Ground-state energy of a 4:1:2 mixture of vortices with Z = 1, 3 and 12 in 2 dimensions

Classical vortices of the species P, Q and R, with charges Z = 1, 3 and 12, fill a plane in the proportions 4:1:2. The pair energy is −Z_i Z_j ln r. A rigid background of charge density −1 neutralizes them, so a formula unit takes the area 31. Bound E₀, the infimum of the energy per formula unit P₄QR₂ over all periodic arrangements, with any cell.

Bounds are rounded outwards (lower ones down, upper ones up). Gaps and other differences come from the printed bounds.

Spread each charge over a disc of radius a. That can only lower the repulsions, and the smeared system's field energy is nonnegative. Undoing the self-energy and the change in the background's attraction leaves (Z²/2)(ln a − 1/4) − πZa²/4 per particle (Onsager, Lieb and Narnhofer). With one radius for all, the best area is ΣZ²/ΣZ = 301/31, so a = 1.758 and E₀ ≥ −28.0 (bounds use the unrounded a). It's better to let each cover just the background that it neutralizes, which gives Z²(½ ln a − 3/8):
species | a | bound per particle | number
P | 0.56419 | −0.6612 | 4
Q | 0.97721 | −3.4788 | 1
R | 1.9544 | −5.7537 | 2
The sum is E₀ ≥ −17.631.

Neutral crystals can coexist as thick slabs, and their energies add. The table gives Ewald energies per particle. It has the pure crystals and the best compounds tried (overall or for this composition), whose free parameters are tuned within a range.
formula | structure type | if unmixed | change | value, at most
P | triangular | – | – | −0.660558
Q | triangular | – | – | −3.473150
R | triangular | – | – | −5.663815
QR | checkerboard | −4.568483 | −0.0063 | −4.574748
P₂Q | double rows (b/a = 2.75) | −1.598089 | −0.00034 | −1.598432
Q₂R | double rows (b/a = 2.6) | −4.203372 | −0.0029 | −4.206251
P₆R | triangles in triangles | −1.375309 | −0.0018 | −1.377118
The lowest combination with the right composition is (1/3) R + QR + (2/3) P₆R, with E ≤ −17.463. Here QR is p4mm with a = 3.873, Q at (0, 0), R at (1/2, 1/2). Here P₆R is p6mm with a = 4.559, R at (0, 0), P at (0.416, 0.832). This state is 0.168 above the better smearing bound. Overlaps account (from unrounded values) for 4.9% (P–R), 8.3% (Q–R) and 2.3% (R–R), and field energy for the rest.

More generally, replace each pair energy by a smooth h_ij(r) that is no larger. If the matrix of Fourier transforms ĥ_ij(k) is positive semidefinite, the sum of h over all pairs and self-pairs is a sum of squares over k, so keeping k = 0 alone gives E₀ ≥ [Σ n_i n_j ∫(h_ij − v_ij)/31 − Σ n_i h_ii(0)]/2, where n = 4, 1, 2 and v_ij is the true pair energy. A semidefinite program takes h_ij as a Gaussian-smoothed pair energy plus a polynomial in r² times a Gaussian, and interval arithmetic verifies it. Its dual is the relaxed optimum, a set of neighbour shells (uncertified, and counted only above 0.02 neighbours) that no crystal need have. The uniform discs aren't among these functions, which is why a low degree can do worse. The table has the nearest shell of the pairs with R. Gaps are relative to ΣZ² = 301, the coupling of a formula unit.
method | R around P | R around Q | R around R | lower bound | gap | seconds (per Gaussian width)
one radius | – | – | – | −28.0 | 3.5% | –
own radii | – | – | – | −17.631 | 0.056% | –
degree 3 | – | 733 at 4.15 | – | −18.464 | 0.33% | 1.0
degree 7 | 2.8 at 2.47 | 3.87 at 2.84 | 3.58 at 3.84 | −17.653 | 0.063% | 2.0
degree 15 | 2.52 at 2.43 | 2.68 at 2.84 | 3.72 at 3.81 | −17.595 | 0.044% | 3.5
degree 25 | 2.51 at 2.43 | 2.57 at 2.84 | 3.75 at 3.81 | −17.593 | 0.043% | 6.3
So −17.593 ≤ E₀ ≤ −17.463. For comparison, R has 6 R around R at 3.72; QR has 4 Q around Q at 3.87, 4 R around Q at 2.74 and 4 R around R at 3.87; P₆R has 2 P around P at 1.13, 2 R around P at 2.37 and 6 R around R at 4.56.

Do the species mix? For one species with Z = 1 at density 1, the same method proves an energy ε of at least −0.6605588 per particle. By scaling, a fully separated state, whatever its crystals, has E ≥ Σ n Z²(ε + ¼ ln Z) ≥ −17.444, and the pure crystals above give E ≤ −17.443. The combination above is lower, so mixing saves between 0.019 and 0.15 per formula unit.